An exciton in an anisotropic sheet

The reduced masses along x and y are 1 and 3. In effective atomic units H = ½p_x² + (1/6)p_y² − 1/r. Enclose E, the lowest level with even parity under x → −x and even parity under y → −y, in the 2D continuum.

Bounds are rounded outwards (lower ones down, upper ones up). Gaps and percentages come from the printed numbers.

Lowering every inverse mass to 1/3 leaves a Coulomb level with n = 1/2, so E ≥ −1/(2·(1/3)·0.5²) ≥ −6.000. From above, the trial function e^(−λr) with n, abs(m) = 1/2, 0 has ⟨H⟩ = (1/3)λ² − 2λ, and λ = 3 gives E ≤ −3.

To prove E ≥ ε, show that H − ε has no negative eigenvalue. For a share t of the kinetic energy, write H − ε = [t(p² + λ²)/2 − 1/r] + W. The bracket is diagonal in the Sturmians, which are Coulomb functions with the common exponent λ and ⟨1/r⟩ = 1. Its entries are tλn − 1, with n = radial nodes + |m| + ½, so only the first few are negative. W is a sum of squares ‖Xψ‖². Projecting each Xψ on a few Sturmians can only lower it, and leaves a finite matrix (Bazley–Fox).

Take t = 0.33, λ = 4.8 and ε = −3.802, so that W = 0.335p_x² + (1/600)p_y² + 0.0004. Drop the last term, which is positive. Let c₁ to c₆ be ψ's coefficients on (n, abs(m)) = (1/2, 0), (3/2, 0), (5/2, 0), (5/2, 2), (7/2, 0), (7/2, 2). The bracket is nonnegative on all others, and on these it gives
  −0.208c₁² + 1.376c₂² + 2.96c₃² + 2.96c₄² + 4.544c₅² + 4.544c₆².
Projected on n ≤ 5/2, the term in p_x² adds
  0.3350(c₁ + (3/5)c₂ − c₃ − √3 c₄ − (3/5)c₅ − (√15/5)c₆)²
  + 0.4824(c₂ − c₅ − (√15/3)c₆)².
The term in p_y² adds
  0.001667(c₁ + (3/5)c₂ − c₃ + √3 c₄ − (3/5)c₅ + (√15/5)c₆)²
  + 0.002400(c₂ − c₅ + (√15/3)c₆)².
The sum has the diagonal 0.129, 1.98, 3.30, 3.97, 5.15, 5.55. Eliminating c₆ down to c₁ gives the pivots 5.55, 5.04, 3.92, 3.20, 1.80, 0.010. With no negative pivots, E ≥ −3.802.

Now every square is projected on n ≤ N + 1 and abs(m) ≤ max abs(m) + 1. The upper bound is Rayleigh–Ritz's on n ≤ N, with its own λ, and both are checked in interval arithmetic.
N | max abs(m) | functions | λ | t | lower | upper | gap/binding | seconds, given λ
1/2 | 0 | 1 | 5 | 0.31 | −3.95 | −3.00 | 0.28 | 0.03
3/2 | 1 | 2 | 4.5 | 0.33 | −3.76 | −3.00 | 0.23 | 0.03
5/2 | 2 | 4 | 4.5 | 0.33 | −3.57 | −3.302 | 0.080 | 0.03
9/2 | 4 | 9 | 4.5 | 0.33 | −3.455 | −3.347 | 0.032 | 0.03
13/2 | 6 | 16 | 4.5 | 0.33 | −3.416 | −3.3579 | 0.017 | 0.03
19/2 | 9 | 30 | 4.5 | 0.33 | −3.391 | −3.3607 | 0.0090 | 0.03
27/2 | 10 | 54 | 4.5 | 0.33 | −3.379 | −3.3623 | 0.0050 | 0.04
39/2 | 12 | 98 | 4.5 | 0.33 | −3.3708 | −3.3627 | 0.0024 | 0.05
55/2 | 15 | 168 | 4.5 | 0.33 | −3.3671 | −3.3628 | 0.0013 | 0.08
79/2 | 19 | 310 | 4.5 | 0.33 | −3.3651 | −3.3629 | 6.5e-4 | 0.2
111/2 | 24 | 572 | 4.5 | 0.33 | −3.3641 | −3.3629 | 3.6e-4 | 0.7
The binding energy obeys 3.3629 ≤ −E ≤ 3.3641, and relative gaps use its lower end. The earlier lower bounds fall short of the best upper one by 78% (heaviest mass) and 13% (the worked projection).

At N = 79/2 and ε = −3.3651, W = 0.335p_x² + (1/600)p_y² + 0.02385. Without the term in p_x², the bound is −6.1; without p_y², the bound is −3.381.

Keeping only the lowest angular momenta, at N = 79/2 and the same λ, with t searched afresh:
max abs(m) | its weight in ψ at N = 111/2 (uncertified) | lower | upper
0 | 0.9617 | −3.48 | −2.99
2 | 0.0369 | −3.3703 | −3.341
4 | 0.0013 | −3.3654 | −3.3617
6 | 5.4e-5 | −3.3651 | −3.3628
8 | 2.6e-6 | −3.3651 | −3.3629

The best Ritz function's moments (uncertified), with the first trial's in brackets, are ⟨1/r⟩ ≈ 6.73 (6.00), ⟨x²⟩ ≈ 0.103 (0.0833), ⟨y²⟩ ≈ 0.0406 (0.0833), ⟨p_x²⟩ ≈ 3.72 (4.50) and ⟨p_y²⟩ ≈ 9.01 (4.50).

Other levels, bounded the same way:
sector | level | lower | upper | level − E ≥ | ≤
even in x, odd in y | 1 | −0.4875 | −0.4874 | 2.8754 | 2.8767
odd in x, even in y | 1 | −0.2823 | −0.2822 | 3.0806 | 3.0819
odd in x, odd in y | 1 | −0.1310 | −0.1309 | 3.2319 | 3.2332

Varying the mass along y:
mass along y | binding at least | at most
0.9 | 1.8968 | 1.8970
2.1 | 2.8592 | 2.8601
3 | 3.3629 | 3.3641
4.2 | 3.8973 | 3.8999